Sobolev-type inequalities for a Coulomb-plus-cubic potential in three dimensions

(a) A particle in three dimensions has H = −∇² + V with V = 2r³ − 16/r (ħ²/2m = 1). E₀ is its lowest energy. Bound E₀ from below by integrals over the classically allowed region.
(b) E₀ is its lowest energy with angular momentum ℓ = 2. The rest is as in (a).
(c) E₀ is its lowest energy with angular momentum ℓ = 3. The rest is as in (a).

Bounds are rounded outwards (lower ones down, upper ones up), and integrals are rounded up. Gaps and percentages come from the rounded numbers as printed.

(a) The ground state has no node, so work among radial states. Here ∇²ψ = ψ″ + 2ψ′/r, with weight r².

On the line, a well −v binds with energy at most κ², where κ^(2p − 1) = Cₚ∫vᵖ, C₁ = 1/2, C₂ = 3/16 and C₃ = 5/36 (Keller's sharp form of Sobolev's inequality). In the variable ln r, H ≥ μ says that the well r²(μ − V) binds with κ ≤ 1/2. V increases, so for μ = V(R) it is enough that Cₚ∫r^(2p − 1)(μ − V)ᵖ dr over (0, R) is at most (1/2)^(2p − 1).

With r = Rs, μ − V = a(1 − s³) + b(1/s − 1), where a = 2R³ and b = 16/R. Let Iₚ = ∫r^(2p − 1)(μ − V)ᵖ over (0, R).

I₁ = R²(3a/10 + b/2) = 3R⁵/5 + 8R. At R = 0.1225, with each term rounded up, that is at most 0.0001 + 0.98 = 0.9801, within the allowed 1, so E₀ ≥ 2·0.1225³ − 16/0.1225 > −130.609.

I₂ = R⁴(9a²/140 + 5ab/42 + b²/12) = 9R¹⁰/35 + 80R⁶/21 + 64R²/3. At R = 0.175, with each term rounded up, that is at most 0.0001 + 0.0002 + 0.6534 = 0.6537, within the allowed 2/3, so E₀ ≥ 2·0.175³ − 16/0.175 > −91.418.

I₃ = R⁶(a³/60 + 13a²b/330 + 4ab²/105 + b³/60) = 2R¹⁵/15 + 416R¹¹/165 + 2048R⁷/105 + 1024R³/15. At R = 0.1475, with each term rounded up, that is at most 0.0001 + 0.0001 + 0.0001 + 0.2191 = 0.2194, within the allowed 9/40, so E₀ ≥ 2·0.1475³ − 16/0.1475 > −108.469.

Upper bound. The mean energy of any trial state is at least E₀. The state ψ = e^(−ar) has ⟨rⁿ⁺¹⟩/⟨rⁿ⟩ = (n + 3)/(2a), and kinetic energy a². So ⟨H⟩ = a² + 15/a³ − 16a, which has a minimum near a = 8.01, and a = 8 gives E₀ ≤ 64 + 15/512 − 128 = −32753/512 < −63.970.

So −91.418 ≤ E₀ ≤ −63.970, a gap of 43% of the kinetic energy (64.1). Numerically (uncertified) E₀ ≈ −63.9708. On the same scale the lower bounds −130.609, −91.418 and −108.469 miss it by 104%, 43% and 69%, and the upper by 0.0012%.

(b) Writing ψ = r²Yf(r), with Y a spherical harmonic, makes f a radial function in 7 dimensions, with ∇²f = f″ + 6f′/r and weight r⁶.

In the variable ln r, H ≥ μ says that the well r²(μ − V) binds with κ ≤ 5/2. V increases, so for μ = V(R) it is enough that Cₚ∫r^(2p − 1)(μ − V)ᵖ dr over (0, R) is at most (5/2)^(2p − 1).

With r = Rs, μ − V = a(1 − s³) + b(1/s − 1), where a = 2R³ and b = 16/R.

I₁ = R²(3a/10 + b/2) = 3R⁵/5 + 8R. At R = 0.6, with each term rounded up, that is at most 0.047 + 4.8 = 4.847, within the allowed 5, so E₀ ≥ 2·0.6³ − 16/0.6 = −9838/375 > −26.24.

I₂ = R⁴(9a²/140 + 5ab/42 + b²/12) = 9R¹⁰/35 + 80R⁶/21 + 64R²/3. At R = 1.42, with each term rounded up, that is at most 8.58 + 31.24 + 43.02 = 82.84, within the allowed 250/3, so E₀ ≥ 2·1.42³ − 16/1.42 > −5.55.

I₃ = R⁶(a³/60 + 13a²b/330 + 4ab²/105 + b³/60) = 2R¹⁵/15 + 416R¹¹/165 + 2048R⁷/105 + 1024R³/15. At R = 1.46, with each term rounded up, that is at most 39 + 162 + 275.9 + 212.5 = 689.4, within the allowed 5625/8, so E₀ ≥ 2·1.46³ − 16/1.46 > −4.74.

Upper bound. The state f = e^(−a²r²/2) has ⟨rⁿ⁺²⟩/⟨rⁿ⟩ = (n + 7)/(2a²) and ⟨r⟩ = 16/(5√π·a), and kinetic energy 7a²/2. So ⟨H⟩ = 7a²/2 + 128/(5√π·a³) − 256a/(15√π), which has a minimum near a = 1.88, and a = 2 gives E₀ ≤ 14 + 16/(5√π) − 512/(15√π) = 14 − 464/(15√π) < −3.45.

So −4.74 ≤ E₀ ≤ −3.45, a gap of 10% of the kinetic energy (12.8). Numerically (uncertified) E₀ ≈ −3.885. On the same scale the lower bounds −26.24, −5.55 and −4.74 miss it by 175%, 13% and 6.7%, and the upper by 3.4%.

(c) Writing ψ = r³Yf(r), with Y a spherical harmonic, makes f a radial function in 9 dimensions, with ∇²f = f″ + 8f′/r and weight r⁸.

In the variable ln r, H ≥ μ says that the well r²(μ − V) binds with κ ≤ 7/2. V increases, so for μ = V(R) it is enough that Cₚ∫r^(2p − 1)(μ − V)ᵖ dr over (0, R) is at most (7/2)^(2p − 1).

With r = Rs, μ − V = a(1 − s³) + b(1/s − 1), where a = 2R³ and b = 16/R.

I₁ = R²(3a/10 + b/2) = 3R⁵/5 + 8R. At R = 0.8, with each term rounded up, that is at most 0.197 + 6.4 = 6.597, within the allowed 7, so E₀ ≥ 2·0.8³ − 16/0.8 = −2372/125 > −18.98.

I₂ = R⁴(9a²/140 + 5ab/42 + b²/12) = 9R¹⁰/35 + 80R⁶/21 + 64R²/3. At R = 1.73, with each term rounded up, that is at most 61.8 + 102.2 + 63.9 = 227.9, within the allowed 686/3, so E₀ ≥ 2·1.73³ − 16/1.73 > 1.10.

I₃ = R⁶(a³/60 + 13a²b/330 + 4ab²/105 + b³/60) = 2R¹⁵/15 + 416R¹¹/165 + 2048R⁷/105 + 1024R³/15. At R = 1.78, with each term rounded up, that is at most 761 + 1433 + 1105 + 386 = 3685, within the allowed 151263/40, so E₀ ≥ 2·1.78³ − 16/1.78 > 2.29.

Upper bound. The state f = e^(−a²r²/2) has ⟨rⁿ⁺²⟩/⟨rⁿ⟩ = (n + 9)/(2a²) and ⟨r⟩ = 128/(35√π·a), and kinetic energy 9a²/2. So ⟨H⟩ = 9a²/2 + 256/(7√π·a³) − 512a/(35√π), which has a minimum near a = 1.71, and a = 5/3 gives E₀ ≤ 25/2 + 6912/(875√π) − 512/(21√π) < 3.21.

So 2.29 ≤ E₀ ≤ 3.21, a gap of 6.9% of the kinetic energy (13.4). Numerically (uncertified) E₀ ≈ 3.079. On the same scale the lower bounds −18.98, 1.10 and 2.29 miss it by 165%, 15% and 5.9%, and the upper by 0.98%.